Moment bounds for two spin-1 ions joined by a ligand at 135°

The cluster has six orbitals and eight electrons, with model parameters in eV:
- ions A and B: orbitals d₁ and d₂ at ε = −2.4; U = 4, J = 0.8
- ligand L: orbitals x and y at ε = −6; U = 3, J = 0.6
Each atom has Σ εᵢnᵢ + U Σ nᵢ↑nᵢ↓, plus Kanamori's (U − 5J/2)nᵢnⱼ − 2J Sᵢ·Sⱼ + J(c†ᵢ↑c†ᵢ↓cⱼ↓cⱼ↑ + h.c.) for each pair of its orbitals. The hopping −t Σσ (c†ᵢσ cⱼσ + h.c.) has t = 1.11 for A(d₁)–L(x); t = −1.11 for B(d₁)–L(x); t = 0.46 for A(d₁)–L(y) and B(d₁)–L(y).

E(S) is this finite model's lowest energy with total spin S, measured from −18.4 eV, the rounded minimum without hopping. Do high-degree operators on single atoms or bilinears between atoms give the better lower bound?

Bounds are rounded outwards (lower ones down, upper ones up). Gaps and percentages come from the printed numbers, and those marked ≤ are rounded up.

Writing n(s) for n electrons with spin s, the interacting atoms have these lowest energies at and near their fillings:
- A and B: 1(1/2) at −2.4; 2(0) at −1.6; 2(1) at −3.2; 3(1/2) at 0.8
- L: 2(0) at −9.6; 2(1) at −10.8; 3(1/2) at −12; 4(0) at −12

Without hopping, a lowest state has 2(1) on A, 4(0) on L and 2(1) on B, at −3.2 − 12 − 3.2. With it, numerical eigenvectors give E(0) ≤ −0.69627, E(1) ≤ −0.67939 and E(2) ≤ −0.64288. For certified lower bounds we minimize ⟨H⟩ over symmetric moments that make ⟨X†Y⟩ positive semidefinite for X and Y in one list for the whole cluster, in a state annihilated by Σnᵢ − 8, by the total Sᶻ − S and S⁺, and by operators that lead to an impossible sector. The list always has 1, c, c† and the bilinears within each atom.

One route adds the bilinears between atoms, which gives the D, Q and G conditions. The other makes each interacting atom's density matrix positive, and adds the spin-½ parts of its cubic operators c†cc and quintic ones c†c†ccc, with adjoints, in which just one orbital, a hopping one, appears an odd number of times. For example, with A's orbitals numbered in order, the commutator of c₁↑ with that atom's energy is −2.4c₁↑ + 4n₁↓c₁↑ + 1.6n₂↑c₁↑ + 2.4n₂↓c₁↑ − 0.8S⁻₂c₁↓ + 0.8c†₁↓c₂↓c₂↑. Spin dressing adds Sᶻc↑ + S⁻c↓, with an ion's spin and another atom's hopping electron.

constraints | moments for each S | seconds | E(0) ≥ | E(1) ≥ | E(2) ≥ | gap/|E(0)|
atomic density matrices | 87, 173, 173 | 0.2 | −1.108 | −0.975 | −0.6457 | 59%
those + cubic | 207, 413, 413 | 1.1 | −0.7251 | −0.7130 | −0.64289 | 4.1%
those + cubic + quintic | 487, 973, 973 | 4.8 | −0.7224 | −0.7099 | −0.64289 | 3.8%
DQG | 153, 354, 354 | 0.5 | −0.7012 | −0.67945 | −0.64289 | 0.71%
DQG + atomic density matrices | 163, 371, 371 | 1.0 | −0.7012 | −0.67945 | −0.64289 | 0.71%
both routes | 523, 1091, 1091 | 8.7 | −0.6981 | −0.67944 | −0.64289 | 0.26%
both + spin dressing | 636, 1343, 1343 | 19 | −0.69684 | −0.67944 | −0.64289 | 0.082%

For the singlet, which hopping takes down to −0.696 eV, the atomic route leaves 5.3 times the gap that DQG does. The trial states put the triplet 16.88 meV above the singlet, and the table proves at least 16.83 meV. These are some uncertified optimal moments for S = 0, each rounded on its own, where a hop is Σσ (c†c + h.c.).

mean of | first row | with cubic | DQG | last row | trial state, symmetrized
electrons in A(d₁) | 1.000 | 1.029 | 1.077 | 1.076 | 1.076
electrons in A(d₂) | 1.114 | 1.056 | 1.000 | 1.000 | 1.000
electrons in L(x) | 1.778 | 1.852 | 1.862 | 1.864 | 1.864
electrons in L(y) | 1.994 | 1.978 | 1.985 | 1.984 | 1.984
electrons in B(d₁) | 1.000 | 1.029 | 1.077 | 1.076 | 1.076
electrons in B(d₂) | 1.113 | 1.056 | 1.000 | 1.000 | 1.000
spin squared on A | 1.858 | 1.878 | 1.892 | 1.896 | 1.897
spin squared on B | 1.858 | 1.878 | 1.892 | 1.896 | 1.897
hop A(d₁)–L(x) | 0.888 | 0.569 | 0.551 | 0.543 | 0.541
hop A(d₁)–L(y) | 0.051 | 0.195 | 0.151 | 0.156 | 0.156
hop L(x)–B(d₁) | −0.888 | −0.569 | −0.551 | −0.543 | −0.541
hop L(y)–B(d₁) | 0.051 | 0.195 | 0.151 | 0.156 | 0.156
spin product of A and B | −1.773 | −1.815 | −1.838 | −1.842 | −1.843

Scaling every hopping changes the comparison as follows, leaving out S = 2 (within 1 meV throughout).

S | factor | E(S) ≤ | with cubic | gap | DQG | gap
0 | 0.25 | −0.045006 | −0.04516 | 0.34% | −0.045034 | 0.062%
0 | 0.5 | −0.17875 | −0.1811 | 1.3% | −0.17916 | 0.23%
0 | 2 | −2.5416 | −2.743 | 7.9% | −2.5705 | 1.1%
0 | 4 | −8.3858 | −8.849 | 5.5% | −8.4051 | 0.23%
1 | 0.25 | −0.044912 | −0.04511 | 0.44% | −0.044914 | ≤0.01%
1 | 0.5 | −0.17735 | −0.1802 | 1.6% | −0.17736 | ≤0.01%
1 | 2 | −2.45093 | −2.655 | 8.3% | −2.45120 | 0.011%
1 | 4 | −8.2336 | −8.512 | 3.4% | −8.2421 | 0.10%